Bounds on the magnetization curve of the spin-1 Heisenberg antiferromagnet on the bond-decorated Union Jack lattice, J = (1/3, 2/3, 1)

Spins 1 sit on the infinite Union Jack lattice with an extra site on every bond. Its 2D cell has eight sites (A, B, C1, C2, D1 to D4), and C1(−1,0) is C1 shifted by (−1,0) cells. Each cell's twelve bonds form three symmetry classes:
class 1, J₁ = 1/3: A–C1, A–C1(−1,0), A–C2, A–C2(0,1) (making a connected net)
class 2, J₂ = 2/3: A–D1, A–D2, A–D3, A–D4(−1,−1) (making four-arm stars)
class 3, J₃ = 1: B–D1, B–D2(0,1), B–D3(1,0), B–D4 (making four-arm stars)
H = Σ J Sᵢ·Sⱼ − h Σ Sᶻᵢ counts each bond once, with ħ = 1. Bound the ground-state energy per site e at every h ≥ 0, and the field h* at which all spins become polarized.

Decimal bounds and ranges are rounded outwards (lower ends down, upper ends up). Gaps come from the rounded bounds.

Let c₁, c₂, c₃ be the mean of ⟨S·S⟩ over each class, and m that of ⟨Sᶻ⟩, which by site letter is m = (1/8)m(A) + (1/8)m(B) + (1/4)m(C) + (1/2)m(D). Then e = (1/6)c₁ + (1/3)c₂ + (1/2)c₃ − hm. A piece with total spin T has Tᶻ ≤ T, so any rising line under its levels, plotted against T, is an operator inequality in Tᶻ. Averaged over the piece's symmetry copies, it holds for these means in any state. S₁, S₂, … are a piece's spins as listed, and a sum of spins shares its letter with its quantum number.

The bond A–C1 has levels −2, −1, 1 at T = 0, 1, 2, so c₁ ≥ max[−2, m(A) + m(C) − 2, 2m(A) + 2m(C) − 3].
The bond A–D1 likewise gives c₂ ≥ max[−2, m(A) + m(D) − 2, 2m(A) + 2m(D) − 3].
The bond B–D1 likewise gives c₃ ≥ max[−2, m(B) + m(D) − 2, 2m(B) + 2m(D) − 3].
(a) On the four-arm star {B, D1, D4, D2(0,1), D3(1,0)}, K = S₂+S₃+S₄+S₅ and T = S₁+K give S₁·K = (1/2)T(T+1) − (1/2)K(K+1) − 1. Its lowest level for each T is −2, −3, −4, −5, −1, 4 at T = 0, 1, 2, 3, 4, 5, and Tᶻ averages to m(B) + 4m(D). So
  4c₃ ≥ max[−5, 4m(B) + 16m(D) − 17, 5m(B) + 20m(D) − 21].
(b) On the three-arm star {A, C1, D1, D2}, K = S₂+S₃+S₄ and T = S₁+K give S₁·K = (1/2)T(T+1) − (1/2)K(K+1) − 1. Its lowest level for each T is −2, −3, −4, −1, 3 at T = 0, 1, 2, 3, 4, and Tᶻ averages to m(A) + m(C) + 2m(D). So
  c₁ + 2c₂ ≥ max[−4, 3m(A) + 3m(C) + 6m(D) − 10, 4m(A) + 4m(C) + 8m(D) − 13].

Minimizing e under these, with c₁ ≤ 1, c₂ ≤ 1, c₃ ≤ 1, |m(A)| ≤ 1, |m(B)| ≤ 1, |m(C)| ≤ 1 and |m(D)| ≤ 1, gives a broken line:
h | optimal c₁, c₂, c₃ | optimal m(A), m(B), m(C), m(D) | e ≥
0 to 4 | −1/2, −7/4, −5/4 | −1/2, 0, 1, 3/4 | −31/24 − (9/16)h
4 to 17/3 | 0, −1/2, −1 | 1/2, 1/4, 1, 3/4 | −2/3 − (23/32)h
17/3 to 92/15 | 1/2, 1/4, −1/4 | 3/4, 1/2, 1, 7/8 | 1/24 − (27/32)h
above 92/15 | 1, 1, 1 | 1, 1, 1, 1 | 1 − h
As e is concave in h, and its slope is at least −1, only the corners need proof, each by a positive combination of the inequalities:
  h = 0: e = (1/2)c₃ + (1/6)(c₁ + 2c₂) ≥ −5/8 − 2/3 = −31/24
  h = 4: e = (1/2)(−m(C)) + (1/3)(c₃ − m(B) − m(D)) + (1/6)(c₃ − m(B) − 4m(D)) + (1/6)(c₁ + 2c₂ − 3m(A) − 3m(C) − 6m(D)) ≥ −1/2 − 2/3 − 17/24 − 5/3 = −85/24
  h = 17/3: e = (19/24)(−m(C)) + (1/48)(c₁ − 2m(A) − 2m(C)) + (1/24)(c₂ − 2m(A) − 2m(D)) + (5/24)(c₃ − 2m(B) − 2m(D)) + (7/24)(c₃ − m(B) − 4m(D)) + (7/48)(c₁ + 2c₂ − 4m(A) − 4m(C) − 8m(D)) ≥ −19/24 − 1/16 − 1/8 − 5/8 − 119/96 − 91/48 = −455/96
  h = 92/15: e = (29/30)(−m(C)) + (1/20)(c₁ − 2m(A) − 2m(C)) + (1/10)(c₂ − 2m(A) − 2m(D)) + (17/90)(c₃ − 2m(B) − 2m(D)) + (7/90)(4c₃ − 5m(B) − 20m(D)) + (7/60)(c₁ + 2c₂ − 4m(A) − 4m(C) − 8m(D)) ≥ −29/30 − 3/20 − 3/10 − 17/30 − 49/30 − 91/60 = −77/15

Trial states give upper bounds. In the cone state the spins have azimuth 0° at A, 0° at B, 180° at C1, 180° at C2, 180° at D1, 180° at D2, 180° at D3, 180° at D4 in every cell, and one polar angle θ. So e ≤ −sin²θ + cos²θ − h cos θ, which is least at cos θ = (1/4)h, up to 1.
State 1 has A and B down and the rest up: c₁ = −1, c₂ = −1, c₃ = −1 and m = 1/2, so e ≤ −1 − (1/2)h.
State 2 has all spins up: c₁ = 1, c₂ = 1, c₃ = 1 and m = 1, so e ≤ 1 − h.

The pieces are added one at a time below. Gaps are relative to 1.000, the size of the trial energy at h = 0. The last column is what the inequalities allow once e is at most the trial energy, before that is rounded.
h | e ≥ from bonds | with (a) | with (b) | e ≤ | gap | m over its saturated value
0 | −2.000 | −1.625 | −1.292 | −1.000 (state 1) | 29% | ≤ 0.64
1 | −2.500 | −2.125 | −1.855 | −1.500 (state 1) | 36% | 0.20 to 0.69
2 | −3.000 | −2.646 | −2.417 | −2.000 (state 1) | 42% | 0.35 to 0.75
3 | −3.500 | −3.178 | −2.980 | −2.500 (state 1) | 48% | 0.40 to 0.84
4 | −4.000 | −3.709 | −3.542 | −3.000 (state 2) | 54% | 0.42 to 1.00
5 | −4.750 | −4.417 | −4.261 | −4.000 (state 2) | 26% | 0.54 to 1.00
6 | −5.500 | −5.250 | −5.021 | −5.000 (state 2) | 2.1% | 0.78 to 1.00

Above h = 92/15 the lower bound equals the polarized state's energy, so h* ≤ 92/15. The cone is lower than that state up to h = 4. Small tilts εu, with u = 6, 8, −1, −1, −3, −3, −3, −3 on A, B, C1, C2, D1, D2, D3, D4, do better. As Σ(uᵢ − uⱼ)² is 196, 324 and 484 by class, they change a cell's energy by ε²/2 times hΣSᵢuᵢ² − ΣJSᵢSⱼ(uᵢ − uⱼ)² = 138h − 2296/3, which is negative for h < 1148/207. So 5.545 ≤ h* ≤ 6.134.